A moment hierarchy for spins 1 on a polyhedron of 14 quadrilaterals and 2 hexagons

All 20 sites have spin s = 1. H = Σ J Sᵢ·Sⱼ over 34 bonds:
J = 1 on the path 1–2–…–20, 1–6, 1–8, 2–15, 3–16, 4–17, 5–10, 7–10, 8–13, 8–15, 9–12, 10–17, 11–18, 14–19, 15–20, 17–20
It has 3.5×10⁹ states and 8 site symmetries. Enclose its ground-state energy E₀.

Bounds are rounded outwards (lower ones down, upper ones up). Gaps and percentages come from the printed bounds.

Luttinger–Tisza. As a matrix, J + diag(μ) ⪰ 0 for μ = 3 on {1…7,9,11,12,13,14,16,18,19,20} and 5 on {8,10,15,17}. Then H + ½Σ μSᵢ² is a sum of squares, and E₀ ≥ −½Σ μ s(s+1) = −½(16×3×2 + 4×5×2) ≥ −68.000. With s² instead, unentangled states have ⟨H⟩ ≥ −34.000.

Or split H into solvable pieces and their symmetry images, and add up the minima. S(A) sums the spins on the sites A:
  0.5 S₈·S(1,7,9,13,15) ≥ −0.5×1×(5 + 1) = −3; likewise S₁₀·S(5,7,9,11,17), S₁₅·S(2,8,14,16,20) and S₁₇·S(4,10,16,18,20)
  0.5 S₁·S(2,6,8) ≥ −0.5×1×(3 + 1) = −2 [8 images]
  0.5 S₃·S(2,4,16) ≥ −0.5×1×(3 + 1) = −2; likewise S₆·S(1,5,7), S₁₂·S(9,11,13) and S₁₉·S(14,18,20)
  0.5 S₇·S(6,8,10) ≥ −0.5×1×(3 + 1) = −2; likewise S₉·S(8,10,12), S₁₆·S(3,15,17) and S₂₀·S(15,17,19)
Pairs in several pieces get their full J: 2×0.5 = 1 on 1–2, 1–6, 1–8, 3–16, 7–8, 8–15 (and pairs equivalent by symmetry). So E₀ ≥ −4×3 − 8×2 − 4×2 − 4×2 = −44. Luttinger–Tisza's optimum would make 0.5 S₈·S(1,7,9,13,15) ≈ −5.0, below its minimum.

Singlets on 1–2, 3–16, 4–17, 5–10, 6–7, 8–13, 9–12, 11–18, 14–19, 15–20 give E₀ ≤ −10×2 = −20.

Matrix-product states of spin 0 keeping 10, 30, 100 and 300 multiplets (16 s) certify E₀ ≤ −40.646, −41.160, −41.207 and −41.208. From below, minimize ⟨H⟩ over moments that obey ⟨O†O⟩ ≥ 0 for O in a growing span of operators, and two commutator conditions that any ground state meets. Quadratics are Sᵢ·Sⱼ, Sᵢ×Sⱼ and the symmetric traceless tensors SᵢᵃSⱼᵇ (also with i = j). Gaps are relative to the best trial energy, −41.208:
  the identity and the 20 spins, which is Luttinger–Tisza with the best μ (36 moments, <0.1 s): E₀ ≥ −68.000, gap 65%
  + quadratics on the 34 bonds (380 moments, 0.2 s): E₀ ≥ −42.336, gap 2.7%
  + quadratics on 94 pairs within distance 2 (1526 moments, 2 s): E₀ ≥ −41.628, gap 1.0%
  + quadratics on all 190 pairs (2503 moments, 11 s): E₀ ≥ −41.493, gap 0.69%
  + ⟨[H, Sᵢ·Sⱼ×Sₖ]⟩ = 0 (2503 moments, 14 s): E₀ ≥ −41.491, gap 0.69%
  + ⟨[O†, [H, O]]⟩ ≥ 0 (2503 moments, 40 s): E₀ ≥ −41.428, gap 0.53%
So −2.0714 ≤ E₀/20 ≤ −2.0604. Entanglement gains at least −34 + 41.208 = 7.208, and the enclosure's width, 0.22, is 3.1% of that.

The quadratics gain 26.507 in reaching −41.493. That bound falls to −43.355 (7% of the gain lost) without Sᵢ·Sⱼ, falls to −50.420 (34% of the gain lost) without Sᵢ×Sⱼ and barely changes without the tensors.

Uncertified mean ⟨Sᵢ·Sⱼ⟩ in the last relaxation (trial state in brackets), for 54 of the 190 pairs:
  distance 1: −1.325 (−1.305) on 4 pairs like 1–2, −1.259 (−1.254) on 8 pairs like 1–6, −1.150 (−1.149) on 8 pairs like 1–8, −1.323 (−1.311) on 4 pairs like 3–16, −1.184 (−1.177) on 8 pairs like 7–8, −1.047 (−1.050) on 2 pairs like 8–15
  distance 2: 0.856 (0.867) on 8 pairs like 1–3
  distance 3: −0.852 (−0.874) on 4 pairs like 1–4
  distance 4: 0.759 (0.786) on 4 pairs like 1–11
  distance 5: −0.768 (−0.802) on 4 pairs like 1–18
The pieces' gap of 6.8% arises as the trial state's unrounded correlations give 0.5 S₈·S(1,7,9,13,15) ≈ −2.85 against −3, 0.5 S₁·S(2,6,8) ≈ −1.85 against −2, 0.5 S₃·S(2,4,16) ≈ −1.91 against −2 and 0.5 S₇·S(6,8,10) ≈ −1.83 against −2.

With ⟨H⟩ at most the trial energy, quadratics and commutators certify that in any ground state ⟨Sᵢ·Sⱼ⟩, averaged over the 2 pairs like 8–15, is in [−1.141, −0.895], out of [−2, 1]. Likewise S(S+1) ≤ 1.7, so the total spin is 0. As no loop is frustrated, Lieb–Mattis agrees.